# Superexchange as a rigorous lower bound: 5 electrons in 4 orbitals of the radical [O]SO with its O1–S bond stretched to 2.30 Å

The radical HO₂S (SMILES [O]SO, with its heavy atoms numbered from the left), with its O1–S bond stretched from 1.46 to 2.30 Å. We keep 5 electrons in 4 atom-centred combinations of ROHF/cc-pVDZ orbitals of the doublet, and freeze the other 28. They are 1 = p(O1→S), 2 = p(S→O1), 3 = pz(S), 4 = pz(O1). Only the Coulomb integrals (pp|qq) and the larger exchange integrals (pq|pq) are kept, and the mean field of the others is included in h.

H = Σ h_pq E_pq + ½ Σ (pq|rs) (E_pq E_rs − δ_qr E_ps), where E_pq = a†_p↑ a_q↑ + a†_p↓ a_q↓. It is defined by these rounded integrals, in units of 10 millihartree, with h_pq = h_qp and (pq|rs) = (qp|rs) = (rs|pq). Any others are zero.
h11 = −222, h22 = −183, h33 = −174, h44 = −214, h12 = −11, h34 = −3
(11|11) = 79, (11|22) = 29, (11|33) = 24, (11|44) = 72, (22|22) = 50, (22|33) = 43, (22|44) = 26, (33|33) = 49, (33|44) = 22, (44|44) = 82
(14|14) = 4, (23|23) = 3

Proved bounds are rounded outwards, and the gaps between them come from the printed numbers. Means, estimates and other approximate numbers below are rounded one at a time, so a list of them can miss its exact total in the last digit, and one that shows as zero may just be small. The bounds and gains that are used to compare choices come from unrounded coefficients, so a proof with rounded ones can differ from them. Choices that are combined are tuned again together, so their gains do not simply add.

The aim is to bound the lowest energy E of 5 electrons from below, starting from the limit of weak hopping. Write n_p = E_pp, T_pq = E_pq + E_qp and S_p for the spin in orbital p, with numbers in place of subscripts, as in T12.

## Charges, spins and hops

An exchange integral K = (pq|pq) contributes −2K S_p·S_q − ½ K n_p n_q, and also moves a pair between the occupations (n_p, n_q) = (2, 0) and (0, 2) with the amplitude K. Adding K to the energy of each of those two makes that pair hopping a square. Dropping these squares leaves
H ≥ D − 11 T12 − 3 T34 − 8 S1·S4 − 6 S2·S3,
where D depends only on the occupations. It is Σ h_pp n_p, plus (pp|pp) for each doubly occupied orbital, plus ((pp|qq) − ½ K) n_p n_q for each p < q, less K where they hold (2, 0) or (0, 2).

Writing the occupations of orbitals 1 to 4 in a row, D is lowest for 1121, where it is −618. If the hops t T_pq between two singly occupied orbitals lead to occupations that are higher by Δ and Δ′, second-order perturbation theory lowers their singlet by J ≈ 2t²/Δ + 2t²/Δ′. That is Anderson's superexchange, which is an estimate and not a bound.

| hop | t | rise in D | estimated J |
| --- | --- | --- | --- |
| T12 | −11 | 17 (to 2021), 51 (to 0221) | 18.98 |
| T34 | −3 | 23.5 (to 1112) | none |

## A trial state

H is small enough to diagonalize numerically, so we use the ground state to choose the total spin and up to six ways to pair the spins. Start from a spin state Φ with the occupations 1121, creating the electrons in the order of their orbitals. A bracket [pq] means that the spins of p and q are ↑↓ − ↓↑, and any other lone spin is up. Then mix in the hops, with amplitudes that are tuned between 0 and twice the estimate −t/Δ, and rounded:
Φ = 5[12] − [14]
X = 0.39 E12 + 0.2 E21 + 0.09 E43
ψ = (1 + X + X²/2) Φ
Summing exactly over its determinants gives, for the main couplings and hops,
⟨S1·S2⟩ ≈ −0.56, ⟨S1·S4⟩ ≈ 0.10
⟨T12⟩ ≈ 1.55, ⟨T34⟩ ≈ 0.16
The hops contribute −17.56 to its energy and the rest of H −612.77, both rounded up, so E ≤ −630.33.

## Completing the square on each hop

When orbitals p and q hold two electrons, T_pq connects only their singlet |s⟩ to |20⟩ and |02⟩, each with the amplitude √2. For any α, α′ > 0 take the vectors x = α|20⟩ + √2 t|s⟩ and y = α′|02⟩ + √2 t|s⟩. The nonnegative operator xx†/α + yy†/α′ is then that part of t T_pq, plus α|20⟩⟨20| + α′|02⟩⟨02| + J|s⟩⟨s|. When they hold one or three electrons, T_pq has the eigenvalues ±1, so t T_pq + |t| ≥ 0. Altogether,
t T_pq ≥ −F(n_p, n_q) − J |s⟩⟨s|, with J = 2t²/α + 2t²/α′,
where F(2, 0) = α, F(0, 2) = α′, F = |t| when n_p + n_q is odd, and F = 0 otherwise. On singly occupied orbitals |s⟩⟨s| = ¼ − S_p·S_q.

A larger α gives a smaller J, but it is taken from the energy of the ionic occupations, which mustn't sink below the rest. So α can be about Δ, less |t| for each other hop that the transfer leaves with an odd number of electrons, plus the spin energy that the transfer destroys. Occupations with two transfers limit the sum of two α, and at a fixed sum, Σ t²/α is least with each α in proportion to |t|. These values were tuned numerically, and each J is rounded up. To allow for rounding, the tuning for a proof keeps 1.5 millihartree to spare on all the occupations but those of Φ.

| hop | Σ of the sizes of the other hops at its ends | α | α′ | J |
| --- | --- | --- | --- | --- |
| T12 | 0 | 34 | 23 | 17.64 |
| T34 | 0 | 4.8 | 4.7 | 7.58 |

A hop that has an odd number of electrons in 1121 itself would lose a whole |t| there. But its two values of F need only have a product of at least t², so move most of the cost to the other side:
T34: F(1, 2) = 5 and F(2, 1) = 1.8

Now H is at least D − Σ F plus spin terms. These are −J/4 for each hop whose orbitals are both singly occupied, and the Heisenberg model
17.64 S1·S2 − 8 S1·S4 − 6 S2·S3 + 7.58 S3·S4

## Bounding the spins

In 1121 only orbitals 1, 2 and 4 have spins, so concentrate on the couplings among those, and bound each of the others by itself. Each S_p·S_q lies between −¾ and ¼, which gives about −15.23. But a spin can't satisfy all its couplings at once, so split the model into clusters and bound each whole. Three spins with the couplings a, b and c have their lowest doublet at −(a + b + c)/4 − ½ √(a² + b² + c² − ab − bc − ca), because adding (a + b + c)/4 leaves an operator whose square is constant on doublets.

- 17.64 S1·S2 − 8 S1·S4 has a, b, c = 17.64, −8, 0, so the lowest doublet is near −13.77 and the state with all spins up near 2.41. It is at least −13.78.

With −J/4 for each hop between lone spins, summed and rounded down, the spin terms in 1121 are at least −13.78 − 4.41 = −18.19.

## Checking the occupations

An empty or doubly occupied orbital has no spin, so it drops out of its clusters, and what is left of each is bounded in the same way, rounding down. What remains is a classical problem: to find the lowest total among the 16 ways to occupy the orbitals. The closest contenders are these.

| occupations | D − D(1121) | Σ F | spin terms, at least | total |
| --- | --- | --- | --- | --- |
| 1121 | 0 | 1.8 | −18.19 | −19.99 |
| 1211 | 1 | 11 | −9.59 | −19.59 |
| 0212 | 9 | 28 | 0 | −19 |
| 2021 | 17 | 35.8 | 0 | −18.8 |

The other 12 have totals of at least −11.8. Hence E ≥ −618 − 19.99 = −637.99.

The lower bound is at most 7.66 below the upper bound. Evaluating each nonnegative part in ψ shows where that slack lies.

| part | slack |
| --- | --- |
| the squares for T12 | 3.27 |
| the squares for T34 | 1.34 |
| the squares for pair hopping | 0.52 |
| the bounds on the spin terms | 0.02 |
| occupations whose total isn't the lowest | 2.51 |

## Letting α depend on the other orbitals

A transfer can cost much less once other electrons have moved, and a single α has to respect the cheapest case. The least rise in D for each of the main hops between lone spins, first from 1121 and then from any occupations with one electron at each of its ends, is: T12, 17 and −14.5.

The other orbitals' occupations commute with T_pq, so its squares may depend on them. When they differ from those in 1121, use other values β and β′ in place of α and α′. The singlet then costs 2t²/β + 2t²/β′, and any excess over J, rounded up, becomes F(1, 1).

With everything optimized again and nothing rounded, the bound would be about −637.58 without any β. From there, using β for one hop would gain (computed, not proved): T12, 4.78. Do it for T12.

| hop | α | α′ | J | β, β′ and F(1, 1) |
| --- | --- | --- | --- | --- |
| T12 | 30 | 44 | 13.57 | 22, 15, 13.57 |
| T34 | 7.7 | 36 | 2.84 | none |

T34: F(1, 2) = 8.7 and F(2, 1) = 1.04

The clusters become
- 13.57 S1·S2 − 8 S1·S4 has a, b, c = 13.57, −8, 0, so the lowest doublet is near −10.84 and the state with all spins up near 1.39. It is at least −10.84.

With −J/4 for each hop between lone spins, summed and rounded down, the spin terms in 1121 are at least −10.84 − 3.4 = −14.24.

| occupations | D − D(1121) | Σ F | spin terms, at least | total |
| --- | --- | --- | --- | --- |
| 1121 | 0 | 1.04 | −14.24 | −15.28 |
| 1211 | 1 | 11 | −4.84 | −14.84 |
| 2120 | 4 | 18.7 | 0 | −14.7 |
| 0212 | 9 | 23.7 | 0 | −14.7 |
| 2021 | 17 | 31.04 | 0 | −14.04 |
| 1112 | 23.5 | 22.27 | −15.08 | −13.85 |
| 1202 | 33 | 47 | 0 | −14 |

The other 9 have totals of at least −2. Hence E ≥ −618 − 15.28 = −633.28.

The lower bound is at most 2.95 below the upper bound. Evaluating each nonnegative part in ψ shows where that slack lies.

| part | slack |
| --- | --- |
| the squares for T12 | 0.48 |
| the squares for T34 | 0.61 |
| the squares for pair hopping | 0.52 |
| the bounds on the spin terms | 0.03 |
| occupations whose total isn't the lowest | 1.31 |

## Result

So −633.28 ≤ E ≤ −630.33 is proved for this Hamiltonian. The window is 2.95 wide (about 30 millihartree). Diagonalizing in floating point gives E ≈ −630.59, which isn't part of the proof.

# The same method for the π electrons of the molecule C=C(F)N=N

The molecule C₂H₃FN₂ (SMILES C=C(F)N=N, with its heavy atoms numbered from the left). Bond lengths in Å: C1–C2 1.33; N4–N5 1.22. We keep 6 electrons in 5 atom-centred combinations of RHF/6-31G* orbitals, and freeze the other 32. They are 1 = p(C1), 2 = p(C2), 3 = p(F), 4 = p(N4), 5 = p(N5). Only the Coulomb integrals (pp|qq) are kept, and the mean field of the others is included in h.

H = Σ h_pq E_pq + ½ Σ (pq|rs) (E_pq E_rs − δ_qr E_ps), where E_pq = a†_p↑ a_q↑ + a†_p↓ a_q↓. It is defined by these rounded integrals, in units of 10 millihartree, with h_pq = h_qp and (pq|rs) = (qp|rs) = (rs|pq). Any others are zero.
h11 = −154, h22 = −204, h33 = −254, h44 = −192, h55 = −167, h12 = −15, h13 = 2, h14 = 1, h15 = 1, h23 = −12, h24 = −14, h25 = 1, h34 = 1, h35 = −1, h45 = −17
(11|11) = 61, (11|22) = 34, (11|33) = 22, (11|44) = 21, (11|55) = 15, (22|22) = 65, (22|33) = 35, (22|44) = 34, (22|55) = 22, (33|33) = 92, (33|44) = 22, (33|55) = 19, (44|44) = 75, (44|55) = 38, (55|55) = 72

The aim is to bound the lowest energy E of 6 electrons from below, starting from the limit of weak hopping.

## Charges, spins and hops

H = D − 15 T12 + 2 T13 + T14 + T15 − 12 T23 − 14 T24 + T25 + T34 − T35 − 17 T45,
where D depends only on the occupations. It is Σ h_pp n_p, plus (pp|pp) for each doubly occupied orbital, plus (pp|qq) n_p n_q for each p < q.

Writing the occupations of orbitals 1 to 5 in a row, D is lowest for 11211, where it is −773.

| hop | t | rise in D | estimated J |
| --- | --- | --- | --- |
| T12 | −15 | 31 (to 20211), 27 (to 02211) | 31.18 |
| T13 | 2 | 63 (to 21111) | none |
| T14 | 1 | 55 (to 21201), 39 (to 01221) | 0.09 |
| T15 | 1 | 60 (to 21210), 43 (to 01212) | 0.08 |
| T23 | −12 | 50 (to 12111) | none |
| T24 | −14 | 42 (to 12201), 30 (to 10221) | 22.40 |
| T25 | 1 | 53 (to 12210), 40 (to 10212) | 0.09 |
| T34 | 1 | 62 (to 11121) | none |
| T35 | −1 | 63 (to 11112) | none |
| T45 | −17 | 36 (to 11220), 35 (to 11202) | 32.57 |

## A trial state

H is small enough to diagonalize numerically, so we use the ground state to choose the total spin and up to six ways to pair the spins. Start from a spin state Φ with the occupations 11211, creating the electrons in the order of their orbitals. A bracket [pq] means that the spins of p and q are ↑↓ − ↓↑. Then mix in the hops, with amplitudes that are tuned between 0 and twice the estimate −t/Δ, and rounded:
Φ = 5[12][45] − [14][25]
X = 0.34 E12 + 0.38 E21 − 0.06 E13 − 0.04 E14 − 0.03 E15 − 0.05 E51 + 0.25 E23 + 0.24 E24 + 0.33 E42 − 0.05 E52 − 0.03 E43 + 0.01 E53 + 0.35 E45 + 0.36 E54
ψ = (1 + X + X²/2) Φ
Summing exactly over its determinants gives, for the main couplings and hops,
⟨S1·S2⟩ ≈ −0.52, ⟨S2·S4⟩ ≈ −0.10, ⟨S4·S5⟩ ≈ −0.54
⟨T12⟩ ≈ 1.48, ⟨T23⟩ ≈ 0.38, ⟨T24⟩ ≈ 0.56, ⟨T45⟩ ≈ 1.50
The hops contribute −61.269 to its energy and the rest of H −756.412, both rounded up, so E ≤ −817.68.

## Completing the square on each hop

These values were tuned numerically, and each J is rounded up.

| hop | Σ of the sizes of the other hops at its ends | α | α′ | J |
| --- | --- | --- | --- | --- |
| T12 | 31 | 39 | 43 | 22.01 |
| T13 | 31 | 36 | 1.8 | 4.67 |
| T14 | 50 | 12 | 19 | 0.28 |
| T15 | 37 | 2 | 2.3 | 1.87 |
| T23 | 34 | 137 | 6.1 | 49.32 |
| T24 | 47 | 27 | 29 | 28.04 |
| T25 | 60 | 20 | 33 | 0.17 |
| T34 | 47 | 0.51 | 41 | 3.98 |
| T35 | 34 | 0.51 | 11 | 4.11 |
| T45 | 19 | 45 | 42 | 26.61 |

A hop that has an odd number of electrons in 11211 itself would lose a whole |t| there. But its two values of F need only have a product of at least t², so move most of the cost to the other side:
T13: F(2, 1) = 12 and F(1, 2) = 0.34
T23: F(2, 1) = 42 and F(1, 2) = 3.43
T34: F(1, 2) = 13 and F(2, 1) = 0.08
T35: F(1, 2) = 3.5 and F(2, 1) = 0.29

Now H is at least D − Σ F plus spin terms. These are −J/4 for each hop whose orbitals are both singly occupied, and the Heisenberg model
22.01 S1·S2 + 4.67 S1·S3 + 0.28 S1·S4 + 1.87 S1·S5 + 49.32 S2·S3 + 28.04 S2·S4 + 0.17 S2·S5 + 3.98 S3·S4 + 4.11 S3·S5 + 26.61 S4·S5

## Bounding the spins

In 11211 only orbitals 1, 2, 4 and 5 have spins, so concentrate on the couplings among those, and bound each of the others by itself. Each S_p·S_q lies between −¾ and ¼, which gives about −59.24. But a spin can't satisfy all its couplings at once, so split the model into clusters and bound each whole. The formula for three spins also gives the lowest singlet of four spins, with a, b, c = J12 + J34, J13 + J24, J14 + J23 in terms of their couplings. Every level of four spins that isn't a singlet appears among the four states with one spin down.

- 22.01 S1·S2 + 0.28 S1·S4 + 1.87 S1·S5 + 28.04 S2·S4 + 0.17 S2·S5 + 26.61 S4·S5 has a, b, c = 48.62, 0.45, 29.91, so the lowest singlet is near −40.78, the lowest state with one spin down near −25.48 and the state with all spins up near 19.75. It is at least −40.78.

With −J/4 for each hop between lone spins, summed and rounded down, the spin terms in 11211 are at least −40.78 − 19.75 = −60.53.

## Checking the occupations

What remains is a classical problem: to find the lowest total among the 45 ways to occupy the orbitals. The closest contenders are these.

| occupations | D − D(11211) | Σ F | spin terms, at least | total |
| --- | --- | --- | --- | --- |
| 11211 | 0 | 4.14 | −60.53 | −64.67 |
| 02211 | 27 | 62.17 | −26.62 | −61.79 |
| 12111 | 50 | 72 | −39.95 | −61.95 |
| 11121 | 62 | 45 | −80.67 | −63.67 |
| 21111 | 63 | 29 | −98.43 | −64.43 |
| 12102 | 76 | 132.5 | −4.68 | −61.18 |

The other 39 have totals of at least −60.61. Hence E ≥ −773 − 64.67 = −837.67.

The lower bound is at most 19.99 below the upper bound.

| part | slack |
| --- | --- |
| the squares for T12 | 2.19 |
| the squares for T23 | 0.39 |
| the squares for T24 | 5.36 |
| the squares for T45 | 3.13 |
| the squares for the weaker hops | 3.57 |
| the bounds on the spin terms | 0.84 |
| occupations whose total isn't the lowest | 4.50 |
| rounding of the total and of the rows above | 0.01 |

## Letting α depend on the other orbitals

The least rise in D for each of the main hops between lone spins, first from 11211 and then from any occupations with one electron at each of its ends, is: T12, 27 and 21; T14, 39 and 16; T15, 43 and 14; T24, 30 and 1; T25, 40 and 17; T45, 35 and 23.

The other orbitals' occupations commute with T_pq, so its squares may depend on them. When they differ from those in 11211, use other values β and β′ in place of α and α′.

With everything optimized again and nothing rounded, the bound would be about −836.24 without any β. From there, using β for one hop would gain (computed, not proved): T12, 2.71; T14, 0.01; T15, 0.99; T24, 6.14; T25, 0.00; T45, 3.02. Doing it for all of these would gain 6.38. A hop can help with others though not alone, so start from all of them, and leave out each in turn, smallest gain first, if nine tenths of that total remains. Do it for T24.

| hop | α | α′ | J | β, β′ and F(1, 1) |
| --- | --- | --- | --- | --- |
| T12 | 37 | 40 | 23.42 | none |
| T13 | 24 | 1.6 | 5.34 | none |
| T14 | 10 | 17 | 0.32 | none |
| T15 | 2.6 | 4.6 | 1.21 | none |
| T23 | 150 | 8.7 | 35.03 | none |
| T24 | 62 | 42 | 15.66 | 17, 19, 28.04 |
| T25 | 16 | 24 | 0.21 | none |
| T34 | 0.89 | 44 | 2.3 | none |
| T35 | 0.8 | 12 | 2.67 | none |
| T45 | 48 | 47 | 24.34 | none |

T13: F(2, 1) = 6.9 and F(1, 2) = 0.58
T23: F(2, 1) = 41 and F(1, 2) = 3.52
T34: F(1, 2) = 21 and F(2, 1) = 0.05
T35: F(1, 2) = 3.5 and F(2, 1) = 0.29

The clusters become
- 23.42 S1·S2 + 0.32 S1·S4 + 1.21 S1·S5 + 15.66 S2·S4 + 0.21 S2·S5 + 24.34 S4·S5 has a, b, c = 47.76, 0.53, 16.87, so the lowest singlet is near −37.06, the lowest state with one spin down near −18.08 and the state with all spins up near 16.29. It is at least −37.07.

With −J/4 for each hop between lone spins, summed and rounded down, the spin terms in 11211 are at least −37.07 − 16.29 = −53.36.

| occupations | D − D(11211) | Σ F | spin terms, at least | total |
| --- | --- | --- | --- | --- |
| 11211 | 0 | 4.44 | −53.36 | −57.8 |
| 02211 | 27 | 58.94 | −24.35 | −56.29 |
| 10221 | 30 | 85.57 | −1.22 | −56.79 |
| 20211 | 31 | 63.04 | −24.35 | −56.39 |
| 11202 | 35 | 68.99 | −23.43 | −57.42 |
| 11220 | 36 | 69.9 | −23.43 | −57.33 |
| 12201 | 42 | 97.76 | −1.22 | −56.98 |
| 11121 | 62 | 53 | −66.85 | −57.85 |
| 11112 | 63 | 50.54 | −72.58 | −60.12 |
| 21111 | 63 | 51.94 | −70.72 | −59.66 |

The other 35 have totals of at least −56.07. Hence E ≥ −773 − 60.12 = −833.12.

The lower bound is at most 15.44 below the upper bound.

| part | slack |
| --- | --- |
| the squares for T12 | 2.69 |
| the squares for T23 | 0.57 |
| the squares for T24 | 2.93 |
| the squares for T45 | 2.26 |
| the squares for the weaker hops | 3.26 |
| the bounds on the spin terms | 0.21 |
| occupations whose total isn't the lowest | 3.51 |
| rounding of the total and of the rows above | 0.01 |

## Result

So −833.12 ≤ E ≤ −817.68 is proved for this Hamiltonian. The window is 15.44 wide (about 154 millihartree). Diagonalizing in floating point gives E ≈ −820.22, which isn't part of the proof.